Anticommuting sets for a multi-spin Ising model in a transverse field on an infinite triangular tube

Each site has a spin ½ with Pauli matrices X, Y, Z, and a string is a product of these. H is the sum of h over all shifts of the site numbers by multiples of 3. Enclose the ground-state energy per cell, e₀, for
  (a) h = −2Z₁Z₂Z₃ − 2Z₁Z₂Z₄Z₅ − 2Z₁Z₃Z₄Z₆ − 2Z₂Z₃Z₅Z₆ − 3X₁ − 3X₂ − 3X₃
  (b) h = −Z₁Z₂Z₃ − Z₁Z₂Z₄Z₅ − Z₁Z₃Z₄Z₆ − Z₂Z₃Z₅Z₆ − 2X₁ − 2X₂ − 2X₃
  (c) h = −Z₁Z₂Z₃ − Z₁Z₂Z₄Z₅ − Z₁Z₃Z₄Z₆ − Z₂Z₃Z₅Z₆ − 5X₁ − 5X₂ − 5X₃

Bounds are rounded outwards (lower ones down, upper ones up). Percentages come from the rounded numbers as printed.

(a) Giving each term its own lowest eigenvalue, e₀ ≥ −17. After averaging the state over shifts, a string and its shifts have the same mean. These terms anticommute:
  Z₁Z₂Z₃ with X₁, X₂, X₃
  Z₁Z₂Z₄Z₅ with X₁, X₂, X₄, X₅
  Z₁Z₃Z₄Z₆ with X₁, X₃, X₄, X₆
  Z₂Z₃Z₅Z₆ with X₂, X₃, X₅, X₆
A sum Σ aP of mutually anticommuting strings squares to Σ a², so it is at least −√(Σ a²). Splitting the terms into such groups,
  −3X₁ − 2Z₁Z₂Z₃ ≥ −√(9 + 4) = −√13
  −3X₂ − 2Z₁Z₂Z₄Z₅ ≥ −√(9 + 4) = −√13
  −3X₃ − 2Z₁Z₃Z₄Z₆ ≥ −√(9 + 4) = −√13
  −2Z₂Z₃Z₅Z₆ ≥ −2
and e₀ ≥ −2 − 3√13 ≥ −12.8167.

Putting a = ⟨P⟩ gives Σ⟨P⟩² ≤ 1 on any such set. These inequalities can be added with weights, even where the sets overlap. The weighted sets
  1 × {Z₁Z₂Z₃, X₁}
  2 × {Z₁Z₂Z₃, X₂}
  3 × {Z₁Z₂Z₄Z₅, X₁}
  3 × {Z₁Z₃Z₄Z₆, X₃}
  2 × {Z₂Z₃Z₅Z₆, X₂}
  1 × {Z₂Z₃Z₅Z₆, X₃}
add up to 3⟨Z₁Z₂Z₃⟩² + 3⟨Z₁Z₂Z₄Z₅⟩² + 3⟨Z₁Z₃Z₄Z₆⟩² + 3⟨Z₂Z₃Z₅Z₆⟩² + 4⟨X₁⟩² + 4⟨X₂⟩² + 4⟨X₃⟩² ≤ 12. By Cauchy–Schwarz, with each squared coupling divided by its coefficient in that sum,
  ⟨h⟩² ≤ 12·(4/3 + 4/3 + 4/3 + 4/3 + 9/4 + 9/4 + 9/4) = 145,
so e₀ ≥ −√145 ≥ −12.0416.

For an upper bound, take the state (unnormalized, with Z = 1 on ↑), repeated every three sites:
  |↑↑↑⟩ + |↑↑↓⟩ + |↑↓↑⟩ + |↑↓↓⟩ + |↓↑↑⟩ + 5|↓↑↓⟩ + |↓↓↑⟩ + |↓↓↓⟩ on sites 1, 2 and 3, with ⟨X₁⟩ = ⟨X₂⟩ = ⟨X₃⟩ = 1/2, ⟨Z₁Z₂⟩ = ⟨Z₂Z₃⟩ = −3/4, ⟨Z₁Z₃⟩ = ⟨Z₁Z₂Z₃⟩ = 3/4
A term's mean is the product of its parts' means in the blocks. This gives ⟨h⟩ = −2·(3/4) − 2·(−3/4)·(−3/4) − 2·(3/4)·(3/4) − 2·(−3/4)·(−3/4) − 3·(1/2) − 3·(1/2) − 3·(1/2) = −75/8 = −9.375.

Hence −12.0416 ≤ e₀ ≤ −9.375, a gap of 28% of the trial energy's depth below the spectrum's mean (at 0). A ring of 12 sites gives −10.002 (uncertified).

(b) Term by term, e₀ ≥ −10. Grouping the terms,
  −2X₁ − Z₁Z₂Z₃ ≥ −√(4 + 1) = −√5
  −2X₂ − Z₁Z₂Z₄Z₅ ≥ −√(4 + 1) = −√5
  −2X₃ − Z₁Z₃Z₄Z₆ ≥ −√(4 + 1) = −√5
  −Z₂Z₃Z₅Z₆ ≥ −1
and e₀ ≥ −1 − 3√5 ≥ −7.7083.

The weighted sets
  1 × {Z₁Z₂Z₃, X₁}
  2 × {Z₁Z₂Z₃, X₂}
  3 × {Z₁Z₂Z₄Z₅, X₁}
  3 × {Z₁Z₃Z₄Z₆, X₃}
  2 × {Z₂Z₃Z₅Z₆, X₂}
  1 × {Z₂Z₃Z₅Z₆, X₃}
add up to 3⟨Z₁Z₂Z₃⟩² + 3⟨Z₁Z₂Z₄Z₅⟩² + 3⟨Z₁Z₃Z₄Z₆⟩² + 3⟨Z₂Z₃Z₅Z₆⟩² + 4⟨X₁⟩² + 4⟨X₂⟩² + 4⟨X₃⟩² ≤ 12. By Cauchy–Schwarz,
  ⟨h⟩² ≤ 12·(1/3 + 1/3 + 1/3 + 1/3 + 4/4 + 4/4 + 4/4) = 52,
so e₀ ≥ −2√13 ≥ −7.2112.

For an upper bound, take the state, repeated every three sites:
  6|↑↑↑⟩ + 5|↑↑↓⟩ + 5|↑↓↑⟩ + 6|↑↓↓⟩ + 5|↓↑↑⟩ + 6|↓↑↓⟩ + 6|↓↓↑⟩ + 5|↓↓↓⟩ on sites 1, 2 and 3, with ⟨X₁⟩ = ⟨X₂⟩ = ⟨X₃⟩ = 60/61, ⟨Z₁Z₂⟩ = ⟨Z₁Z₃⟩ = ⟨Z₂Z₃⟩ = 0, ⟨Z₁Z₂Z₃⟩ = 11/61
This gives ⟨h⟩ = −11/61 − 2·(60/61) − 2·(60/61) − 2·(60/61) = −371/61 ≤ −6.0819.

Hence −7.2112 ≤ e₀ ≤ −6.0819, a gap of 19% of the trial energy's depth below the spectrum's mean (at 0). A ring of 12 sites gives −6.319.

(c) Term by term, e₀ ≥ −19. Grouping the terms,
  −5X₁ − Z₁Z₂Z₃ ≥ −√(25 + 1) = −√26
  −5X₂ − Z₁Z₂Z₄Z₅ ≥ −√(25 + 1) = −√26
  −5X₃ − Z₁Z₃Z₄Z₆ ≥ −√(25 + 1) = −√26
  −Z₂Z₃Z₅Z₆ ≥ −1
and e₀ ≥ −1 − 3√26 ≥ −16.2971.

The weighted sets
  1 × {Z₁Z₂Z₃, X₁}
  2 × {Z₁Z₂Z₃, X₂}
  3 × {Z₁Z₂Z₄Z₅, X₁}
  3 × {Z₁Z₃Z₄Z₆, X₃}
  2 × {Z₂Z₃Z₅Z₆, X₂}
  1 × {Z₂Z₃Z₅Z₆, X₃}
add up to 3⟨Z₁Z₂Z₃⟩² + 3⟨Z₁Z₂Z₄Z₅⟩² + 3⟨Z₁Z₃Z₄Z₆⟩² + 3⟨Z₂Z₃Z₅Z₆⟩² + 4⟨X₁⟩² + 4⟨X₂⟩² + 4⟨X₃⟩² ≤ 12. By Cauchy–Schwarz,
  ⟨h⟩² ≤ 12·(1/3 + 1/3 + 1/3 + 1/3 + 25/4 + 25/4 + 25/4) = 241,
so e₀ ≥ −√241 ≥ −15.5242.

For an upper bound, take the state with X₁ = X₂ = X₃ = 1, repeated every three sites. Only products of the fixed strings have nonzero means, so ⟨Z₁Z₂Z₃⟩ = ⟨Z₁Z₂Z₄Z₅⟩ = ⟨Z₁Z₃Z₄Z₆⟩ = ⟨Z₂Z₃Z₅Z₆⟩ = 0. This gives ⟨h⟩ = −5 − 5 − 5 = −15.

Hence −15.5242 ≤ e₀ ≤ −15, a gap of 3.5% of the trial energy's depth below the spectrum's mean (at 0). A ring of 12 sites gives −15.113.